Proving Temple's hypothesis for ¹Ag, ³B₃u and ¹B₃u in He₄H⁷⁺ (flat bow tie, R = 1.25 bohr)

Two electrons move in the continuum around fixed nuclei: the equilateral triangles H–He(1)–He(2) and H–He(3)–He(4), of side R, point in opposite directions from H, in one plane, with He(1) on the same side as He(3), where R = 1.25. In atomic units Ĥ = h₁ + h₂ + 1/r₁₂, with h = −∇²/2 − 1/r_H − 2/r_He(1) − 2/r_He(2) − 2/r_He(3) − 2/r_He(4). Energies omit the nuclear repulsion, 4·2/1.25 + 2·4/1.25 + 2·4/2.165 + 2·4/2.5 ≈ 19.695. The point group is D2h, with H at (0, 0, 0) and He(1) at (−1.08, 0.63, 0) and the others placed by symmetry. In each of the sectors ¹Ag (totally symmetric), ³B₃u (transforming like x) and ¹B₃u, the levels are E₀ ≤ E₁ ≤ …, with each multiplet counted once. How much repulsion must a bound on E₁ keep for Temple's inequality to bound E₀?

Bounds are rounded outwards (lower ones and ρ down, upper ones up). Gaps and widths come from the printed numbers, and the gaps are rounded up.

For a normalized ψ of K symmetrized correlated Gaussians, λ = ⟨Ĥ⟩ is an upper bound and r = (Ĥ − λ)ψ is the residual. If λ < ρ ≤ E₁, then (Ĥ − E₀)(Ĥ − ρ) ≥ 0, which gives Temple's E₀ ≥ λ − ‖r‖²/(ρ − λ). Even with half its kinetic energy, h is certified to stay above −9.8. So with T the electrons' kinetic energy and any s > 0, Ĥ + c ≥ (T + s)/2 for c = 19.6 + s/2. Dividing the product by Ĥ + c discounts the residual's short wavelengths, and gives the weighted bound E₀ ≥ λ − μ(ρ + c)/(ρ − λ) for a certified μ ≥ 2⟨r|(T + s)⁻¹|r⟩. Both norms are rounded up far enough to cover the rounding of λ.

The states of h below −2.31 are counted by the eigenvalues above 1 of its Birman–Schwinger kernel. Expanding that in 1925 Sturmians, with a bound on the rest, shows that eigenvalue number 21 is at most 0.952, so there are only 20: 5×ag + 4×b₃u + 3×b₂u + 2×b₁g + 3×b₁u + b₂g + b₃g + au. Gaussian orbitals |i⟩ approximate those, and 2×ag + b₂g + 2×b₃u + b₃g + b₂u more, marked °, allow for correlation. Bounds on their residuals prove h ≥ Σ eᵢ|i⟩⟨i| − 2.31(1 − P), where P projects on all 27. These are the main ones used below, with their radius about the centre of charge, their mean inverse distance from each kind of centre (which shows where they sit) and their e:

orbital | √⟨r²⟩ | ⟨1/r_H⟩ | ⟨1/r_He(1)⟩ | e
1ag | 1.11 | 1.25 | 0.93 | −7.010
1b₃u | 1.31 | 0.87 | 1.01 | −6.444
1b₂u | 1.37 | 0.84 | 0.94 | −5.444
1b₁g | 1.47 | 0.76 | 1.02 | −5.074
2ag | 1.3 | 1.35 | 0.84 | −4.743
2b₃u | 2.2 | 0.62 | 0.58 | −3.204
5ag | 2.6 | 0.63 | 0.50 | −2.610
4b₃u | 2.2 | 0.55 | 0.54 | −2.476
5b₃u° | 2.1 | 0.85 | 0.68 | −1.724

Without repulsion a configuration has its bare energy, the sum of its e. A state with an electron outside P is only known to lie above −7.010 − 2.31 = −9.320, a ceiling on every bound from these orbitals. Bazley's projection restores part of the repulsion: by Cauchy–Schwarz, 1/r₁₂ is at least the operator that is (Q r₁₂ Q)⁻¹ on a set Q of configurations and 0 elsewhere, so that replacement lowers every level. A bound is set either by an eigenvalue of the matrix inside Q or by something left outside. Q starts from the lowest two configurations. Each later step adds the lowest one outside if that holds the bound down, and otherwise the one that gains most at that step. The first few give a certificate: with their bare energies D on a diagonal and a rounded matrix M ≥ Q r₁₂ Q, completing squares in D + M⁻¹ − x leaves as many negative ones as there are eigenvalues below x. That is done with the exact M⁻¹ and shown rounded, without terms under 0.0005, and rounding M and x can leave it a little below the table's row for the same configurations. The conclusions use each table's last row, and not these short certificates. Each table also shows how far below λ the two bounds on E₀ fall with that ρ, rounded up.

¹Ag has 7·8/2 (ag⊗ag) + 6·7/2 (b₃u⊗b₃u) + 4·5/2 (b₂u⊗b₂u) + 2·3/2 (b₁g⊗b₁g) + 3·4/2 (b₁u⊗b₁u) + 2·3/2 (b₂g⊗b₂g) + 2·3/2 (b₃g⊗b₃g) + 1·2/2 (au⊗au) = 75 configurations. With K = 128 (54 s), λ = −13.210724, ‖r‖² = 0.188, s = 2, c = 20.6 and μ = 4.51×10⁻⁵.

added to Q | its bare energy | ρ set by | ρ | ρ − λ | Temple gap | weighted gap
nothing |  | (1b₃u)² | −12.888 | 0.322724 | 0.583 | 0.001078
(1ag)² | −7.010 − 7.010 = −14.020 | (1b₃u)² | −12.888 | 0.322724 | 0.583 | 0.001078
(1b₃u)² | −6.444 − 6.444 = −12.888 | Q's matrix | −12.196 | 1.014724 | 0.186 | 0.000374
(2ag)² | −4.743 − 4.743 = −9.486 | Q's matrix | −12.178 | 1.032724 | 0.183 | 0.000368
1b₃u 2b₃u | −6.444 − 3.204 = −9.648 | Q's matrix | −12.166 | 1.044724 | 0.180 | 0.000365
(1b₁g)² | −5.074 − 5.074 = −10.148 | Q's matrix | −12.155 | 1.055724 | 0.179 | 0.000361
(1b₂u)² | −5.444 − 5.444 = −10.888 | Q's matrix | −12.146 | 1.064724 | 0.177 | 0.000359
all 75 |  | Q's matrix | −12.100 | 1.110724 | 0.170 | 0.000346

Dropping the repulsion already gives ρ > λ. For the first three, with x = −12.179:

rows of M | rows of M⁻¹, to four decimals | diagonal of D + M⁻¹ − x
1.429  −0.448  −0.072 | 0.7706  0.2156  0.0641 | −1.0704
−0.448  1.674  −0.244 | 0.2156  0.6706  0.1063 | −0.0384
−0.072  −0.244  1.685 | 0.0641  0.1063  0.6116 | 3.3046

The quadratic form is about 3.305(v₃ + 0.019v₁ + 0.032v₂)² − 1.072(v₁ − 0.199v₂)² + 0.0007v₂². Outside Q nothing is below 1ag 2ag at −11.753, so E₁ ≥ −12.179, against the table's −12.178.

³B₃u has 7·6 (ag⊗b₃u) + 4·2 (b₂u⊗b₁g) + 3·2 (b₁u⊗b₂g) + 2·1 (b₃g⊗au) = 58 configurations. With K = 128 (56 s), λ = −12.9140133, ‖r‖² = 0.186, s = 5, c = 22.1 and μ = 1.78×10⁻⁵.

added to Q | its bare energy | ρ set by | ρ | ρ − λ | Temple gap | weighted gap
nothing |  | 1b₃u 2ag | −11.187 | 1.7270133 | 0.108 | 0.0001125
1ag 1b₃u | −7.010 − 6.444 = −13.454 | 1b₃u 2ag | −11.187 | 1.7270133 | 0.108 | 0.0001125
1b₃u 2ag | −6.444 − 4.743 = −11.187 | Q's matrix | −10.631 | 2.2830133 | 0.0815 | 0.0000895
2ag 2b₃u | −4.743 − 3.204 = −7.947 | Q's matrix | −10.608 | 2.3060133 | 0.0807 | 0.0000888
2ag 5b₃u° | −4.743 − 1.724 = −6.467 | Q's matrix | −10.600 | 2.3140133 | 0.0804 | 0.0000885
1b₃u 5ag | −6.444 − 2.610 = −9.054 | Q's matrix | −10.593 | 2.3210133 | 0.0802 | 0.0000883
2ag 4b₃u | −4.743 − 2.476 = −7.219 | Q's matrix | −10.591 | 2.3230133 | 0.0801 | 0.0000882
all 58 |  | Q's matrix | −10.575 | 2.3390133 | 0.0796 | 0.0000878

Dropping the repulsion already gives ρ > λ. For the first three, with x = −10.609:

rows of M | rows of M⁻¹, to four decimals | diagonal of D + M⁻¹ − x
2.017  −0.481  −0.029 | 0.5292  0.1383  0.0300 | −2.3158
−0.481  1.938  −0.451 | 0.1383  0.5740  0.1016 | −0.0040
−0.029  −0.451  2.588 | 0.0300  0.1016  0.4044 | 3.0664

The quadratic form is about 3.066(v₃ + 0.010v₁ + 0.033v₂)² − 2.316(v₁ − 0.059v₂)² + 0.0007v₂². Outside Q nothing is below 1b₂u 1b₁g at −10.518, so E₁ ≥ −10.609, against the table's −10.608.

¹B₃u has 7·6 (ag⊗b₃u) + 4·2 (b₂u⊗b₁g) + 3·2 (b₁u⊗b₂g) + 2·1 (b₃g⊗au) = 58 configurations. With K = 128 (53 s), λ = −12.383337, ‖r‖² = 0.246, s = 5, c = 22.1 and μ = 4.07×10⁻⁵.

added to Q | its bare energy | ρ set by | ρ | ρ − λ | Temple gap | weighted gap
nothing |  | 1b₃u 2ag | −11.187 | 1.196337 | 0.206 | 0.000372
1ag 1b₃u | −7.010 − 6.444 = −13.454 | 1b₃u 2ag | −11.187 | 1.196337 | 0.206 | 0.000372
1b₃u 2ag | −6.444 − 4.743 = −11.187 | 1b₂u 1b₁g | −10.518 | 1.865337 | 0.132 | 0.000253
1b₂u 1b₁g | −5.444 − 5.074 = −10.518 | Q's matrix | −10.481 | 1.902337 | 0.130 | 0.000249
1b₃u 5ag | −6.444 − 2.610 = −9.054 | Q's matrix | −10.468 | 1.915337 | 0.129 | 0.000248
1ag 5b₃u° | −7.010 − 1.724 = −8.734 | Q's matrix | −10.460 | 1.923337 | 0.128 | 0.000247
1ag 2b₃u | −7.010 − 3.204 = −10.214 | Q's matrix | −10.452 | 1.931337 | 0.128 | 0.000246
all 58 |  | Q's matrix | −10.424 | 1.959337 | 0.126 | 0.000243

Dropping the repulsion already gives ρ > λ. For the first three, with x = −10.482:

rows of M | rows of M⁻¹, to four decimals | diagonal of D + M⁻¹ − x
1.121  −0.160  −0.251 | 0.9503  0.1175  0.1852 | −2.0217
−0.160  1.449  −0.098 | 0.1175  0.7081  0.0732 | 0.0031
−0.251  −0.098  1.350 | 0.1852  0.0732  0.7805 | 0.7445

The quadratic form is about −2.022(v₁ − 0.058v₂ − 0.092v₃)² + 0.761(v₃ + 0.110v₂)² + 0.0006v₂². Outside Q nothing is below 1ag 2b₃u at −10.214, so E₁ ≥ −10.482, against the table's −10.481.

Below, E₀ is enclosed by λ and the smallest gap. Separate Ritz calculations bound E₁ from above. The width of E₀'s enclosure is given relative to the ionization energy (the ion's ground energy, from a separate trial function, less this level's upper bound: −7.009 + 13.210 = 6.201 for ¹Ag, −7.009 + 12.914 = 5.905 for ³B₃u, −7.009 + 12.383 = 5.374 for ¹B₃u).

sector | leading configurations of E₀ → E₁ (uncertified) | E₀ | width | E₁ | E₁ − E₀
¹Ag | (1ag)² (93%) → (1b₃u)² (90%) | [−13.211070, −13.210724] | 0.0056% | [−12.1, −12.034] | [1.110, 1.178]
³B₃u | 1ag 1b₃u (over 99%) → 1b₃u 2ag (98%) | [−12.9141011, −12.9140133] | 0.0015% | [−10.575, −10.548] | [2.339, 2.367]
¹B₃u | 1ag 1b₃u (97%) → 1b₃u 2ag (91%) | [−12.383580, −12.383337] | 0.0045% | [−10.424, −10.361] | [1.959, 2.023]

The second Ritz value of ψ's Gaussians, −10.539 in ³B₃u and −10.357 in ¹B₃u, is above E₁ and would be a false ρ. The lowest triplet is ³B₃u, as the same methods give ³B₂u ≥ −11.865, ³B₁g ≥ −11.501, ³Ag ≥ −11.100 and at least −10.723 in every other sector.